The lowest band of a two-dimensional electron in a reversing magnetic field

H = −∂²/∂x² + (−i∂/∂y − A(x))² acts in the continuum plane. The field B = A′ is 2 for x < 0, −2 for 0 < x < 2 and 1 for x > 2, and A(0) = 0. Enclose E, the bottom of the spectrum.

Bounds are rounded outwards (lower ones down, upper ones up), and the least values of G and the parabolas' minima are rounded down. Gaps come from the printed numbers.

Here A = 2x, −2x and x − 6 in turn. For ψ = e^(iky)f(x), the potential for f is (A − k)², with lowest level E(k). The commutator of the two velocities gives H ≥ B ≥ −2. Keeping some kinetic energy, H ≥ −0.99∂²/∂x² + 0.1B, a potential with steps 0.2, −0.2 and 0.1 whose spectrum starts above 0.058.

From above, take f = 5x − x² on 0 < x < 5, and 0 elsewhere.
x | ∫f² | ∫f′² | ∫Af² | ∫A²f²
0 to 2 | 496/15 | 62/3 | −280/3 | 6016/21
2 to 5 | 711/10 | 21 | −4257/20 | 23346/35
The best k is ⟨A⟩ ≈ −2.93936, with energy 0.4000 + 9.1536 − 8.6398, so E ≤ 0.914.

At k = −3.1, for any continuous F, expanding ∫(f′ + Ff)² ≥ 0 bounds E(k) by the least of G = F′ − F² + (A + 3.1)².
x | F | G | least
below 0 | 0.86 + 0.8x | 9.6704 + 11.024x + 3.36x² | 0.628
0 to 0.25 | 0.86 − 5.76x | 3.1104 − 2.4928x − 29.1776x² | 0.663
0.25 to 0.5 | 0.01 − 2.36x | 7.2499 − 12.3528x − 1.5696x² | 0.681
0.5 to 0.75 | −1.01 − 0.32x | 8.2699 − 13.0464x + 3.8976x² | 0.677
0.75 to 1 | −1.73 + 0.64x | 7.2571 − 10.1856x + 3.5904x² | 0.661
1 to 1.25 | −2.09 + x | 6.2419 − 8.22x + 3x² | 0.654
1.25 to 1.5 | −2.14 + 1.04x | 6.0704 − 7.9488x + 2.9184x² | 0.657
1.5 to 1.75 | −2.02 + 0.96x | 6.4896 − 8.5216x + 3.0784x² | 0.633
1.75 to 2 | −1.39 + 0.6x | 8.2779 − 10.732x + 3.64x² | 0.644
2 to 2.25 | −0.67 + 0.24x | 8.2011 − 5.4784x + 0.9424x² | 0.645
2.25 to 2.5 | −1.21 + 0.48x | 7.4259 − 4.6384x + 0.7696x² | 0.639
2.5 to 2.75 | −1.61 + 0.64x | 6.4579 − 3.7392x + 0.5904x² | 0.640
2.75 to 3 | −1.83 + 0.72x | 5.7811 − 3.1648x + 0.4816x² | 0.621
3 to 3.25 | −2.07 + 0.8x | 4.9251 − 2.488x + 0.36x² | 0.641
3.25 to 3.5 | −2.07 + 0.8x | 4.9251 − 2.488x + 0.36x² | 0.626
3.5 to 3.75 | −2.07 + 0.8x | 4.9251 − 2.488x + 0.36x² | 0.627
3.75 to 4 | −2.07 + 0.8x | 4.9251 − 2.488x + 0.36x² | 0.657
above 4 | −2.47 + 0.9x | 3.2091 − 1.354x + 0.19x² | 0.833
So E(−3.1) ≥ 0.621, against an uncertified estimate of 0.783.

Outside −8 ≤ k ≤ 4, |A − k| ≥ 4 for 0 ≤ x ≤ 2. Any zero of A − k then has 2.5 magnetic lengths of uniform field on each side. Cut out with Neumann ends, that oscillator starts above 0.98|B|, and the potential is higher everywhere else, so E(k) ≥ 0.98. In between, E(k) − k² is a minimum of functions linear in k, so it's concave and lies above its chords. Fine step potentials bound E(k) at each node:
k | E(k) ≥ | parabola below E back to the last node (rounded) | its minimum
−8 | 1.999 | – | –
−6.5 | 1.999 | k² + 14.5000k + 53.9990 | 1.436 at −7.25
−5 | 1.999 | k² + 11.5000k + 34.4990 | 1.436 at −5.75
−3.8 | 1.125 | k² + 8.0717k + 17.3573 | 1.069 at −4.04
−3.3 | 0.813 | k² + 6.4760k + 11.2938 | 0.813 at −3.3
−2.7 | 0.832 | k² + 6.0317k + 9.8275 | 0.732 at −3.02
−2 | 0.977 | k² + 4.9071k + 6.7913 | 0.771 at −2.45
−1.3 | 0.999 | k² + 3.3314k + 3.6399 | 0.865 at −1.67
−0.5 | 0.999 | k² + 1.8000k + 1.6490 | 0.839 at −0.90
0.2 | 0.999 | k² + 0.3000k + 0.8990 | 0.876 at −0.15
1 | 0.999 | k² − 1.2000k + 1.1990 | 0.839 at 0.60
1.8 | 0.999 | k² − 2.8000k + 2.7990 | 0.839 at 1.40
2.5 | 0.999 | k² − 4.3000k + 5.4990 | 0.876 at 2.15
3.2 | 0.999 | k² − 5.7000k + 8.9990 | 0.876 at 2.85
4 | 0.999 | k² − 7.2000k + 13.7990 | 0.839 at 3.60
The weakest stretch, −3.3 to −2.7, gives E ≥ 0.732.

Finite elements at k = −3.058 give E ≤ 0.78175. Adding nodes where the bound is weakest, with each E(k) bounded to five places:
nodes | weakest k | lower | gap/max abs(B) | seconds
2 | −1.96 | −35 | 18 | 0.9
4 | −4.91 | −7.6 | 4.2 | 2
7 | −3.33 | −0.8 | 0.79 | 2
11 | 1.75 | 0.43 | 0.18 | 4
16 | −2.45 | 0.7718 | 0.0050 | 5
21 | −3.06 | 0.78160 | 7.5e-5 | 7
With 21 nodes, the parabolas stay above the unrounded upper bound outside [−3.1, −3], so any minimizing k lies there.

At k = −3.058, ⟨x⟩ ≈ 2.59, ⟨(A − k)²⟩ ≈ 0.394 and E″ ≈ 0.99, and the regions hold 3.9e-4, 0.2451 and 0.7545 of the state (uncertified). The band dips at least 0.218 below the bulk Landau level 1.